12 repelling beads joined by 11 springs into a tree

Classical beads a to l move in three dimensions. Each of the springs ab, bc, bj, bk, bl, cd, de, ef, fg, fh, fi has the energy r²/2, and each of the 66 pairs of beads adds 1/r, r being their distance. Springs can cross. Enclose the lowest energy E₀.

Bounds are rounded outwards (lower ones down, upper ones up), the best c down, and energies in other dimensions up. Unless stated otherwise, gaps come from the printed bounds.

For any w > 0, 1/r ≥ m(w) − wr²/2 with m = (3/2)w^(1/3), and equality at w = 1/r³. Giving each pair a weight w leaves Σ m(w) plus a quadratic form in the positions, with the matrix Ω = L − L(w), where L is the springs' graph Laplacian and L(w) that of the weights. So Ω ⪰ 0 proves E₀ ≥ Σ m(w).

Equal weights. The degrees are 1, 5, 2, 2, 2, 4, 1, 1, 1, 1, 1, 1, and det(λ − L) = λ(λ − 1)⁵(λ⁶ − 17λ⁵ + 106λ⁴ − 296λ³ + 361λ² − 155λ + 12). Its lowest nonzero root, 0.098087, must cover the eigenvalue 12w of L(w), so w = 0.008173 (rounded down) and E₀ ≥ 19.94.

Paths. There are 11, 19, 9, 8, 7, 12 pairs at graph distances D = 1, 2, 3, 4, 5, 6. Try w = c/D³. By Cauchy–Schwarz a pair's r² is at most D times the sum of r² along a shortest path, so it loads each spring there by c/D², shared equally among such paths. The loads, divided by c, are
bc: 1 + 5/4 + 5/9 + 5/16 + 7/25 + 12/36 = 3.7314
ef: 1 + 4/4 + 4/9 + 4/16 + 7/25 + 12/36 = 3.3078
cd: 1 + 2/4 + 6/9 + 8/16 + 7/25 + 12/36 = 3.28
de: 1 + 2/4 + 5/9 + 8/16 + 7/25 + 12/36 = 3.1689
ab bj bk bl: 1 + 4/4 + 1/9 + 1/16 + 1/25 + 3/36 = 2.2969
fg fh fi: 1 + 3/4 + 1/9 + 1/16 + 1/25 + 4/36 = 2.0747
Loads up to 1 keep Ω ⪰ 0, so c ≈ 0.2680. The unrounded c gives m ≈ 0.9671, 0.4835, 0.3224, 0.2418, 0.1934, 0.1612 and E₀ ≥ 27.94. Testing Ω directly allows c = 0.3441, for 30.37.

Free weights. E is convex in the Gram matrix of the beads, so its minimum in 11 dimensions is easy to find, and its unrounded distances give the best w, here rounded down.
pairs | D | r | w | m | r in 3D
ab bj bk bl | 1 | 1.335 | 0.42 | 1.1233 | 1.33–1.35
bc | 1 | 1.734 | 0.191 | 0.8638 | 1.74
cd | 1 | 1.542 | 0.272 | 0.9719 | 1.54
de | 1 | 1.514 | 0.287 | 0.9894 | 1.51
ef | 1 | 1.611 | 0.238 | 0.9296 | 1.61
fg fh fi | 1 | 1.276 | 0.481 | 1.1753 | 1.28
ac cj ck cl | 2 | 2.561 | 0.0595 | 0.5856 | 2.42–2.69
aj ak al jk jl kl | 2 | 2.015 | 0.122 | 0.7440 | 1.78–2.59
bd | 2 | 3.276 | 0.0284 | 0.4576 | 3.28
ce | 2 | 3.056 | 0.035 | 0.4907 | 3.06
df | 2 | 3.126 | 0.0327 | 0.4797 | 3.13
eg eh ei | 2 | 2.498 | 0.0641 | 0.6003 | 2.50
gh gi hi | 2 | 1.926 | 0.14 | 0.7789 | 1.93
ad dj dk dl | 3 | 3.982 | 0.0158 | 0.3764 | 3.82–4.14
be | 3 | 4.790 | 0.00909 | 0.3130 | 4.80
cf | 3 | 4.667 | 0.00983 | 0.3213 | 4.67
dg dh di | 3 | 3.913 | 0.0166 | 0.3826 | 3.91
ae ej ek el | 4 | 5.442 | 0.0062 | 0.2756 | 5.27–5.61
bf | 4 | 6.402 | 0.00381 | 0.2343 | 6.41
cg ch ci | 4 | 5.409 | 0.00631 | 0.2772 | 5.41
af fj fk fl | 5 | 7.021 | 0.00288 | 0.2134 | 6.84–7.20
bg bh bi | 5 | 7.115 | 0.00277 | 0.2107 | 7.12
ag ah ai gj gk gl hj hk hl ij ik il | 6 | 7.718 | 0.00217 | 0.1942 | 7.38–8.05
Ω has the diagonal 0.123, 3.079, 1.235, 1.267, 1.214, 2.261, 0.141, 0.141, 0.141, 0.123, 0.123, 0.123, and exact elimination finds only the positive pivots 0.123, 0.347, 0.401, 0.398, 0.301, 0.811, 0.0004, 0.0004, 0.0003, 0.0007, 0.0006. So E₀ ≥ 33.41. Weights of 14 digits (0.01 s) give 33.43, and with the best of 150 descents in 3D,
33.43 ≤ E₀ ≤ 33.56.

Relative to the upper bound, the gap is 41% with equal weights, 17% with paths, 9.5% with the best c and 0.39% with free weights. The relaxed optimum spans 6 dimensions (numerically), with Σx² = 123, 2.03, 2.03, 2.03, 1.85, 1.85 along its principal axes. The trial has Σx² = 124, 5.20, 4.55. Of the gap, from unrounded values, under 0.1% is the quadratic form Ω, and the tangents lose over 99.9%, led by the rows of aj (89.7%), ac (5.2%) and ad (2.0%). The best energies found in 1D (39.87) and in 2D (34.07) obey the same bound.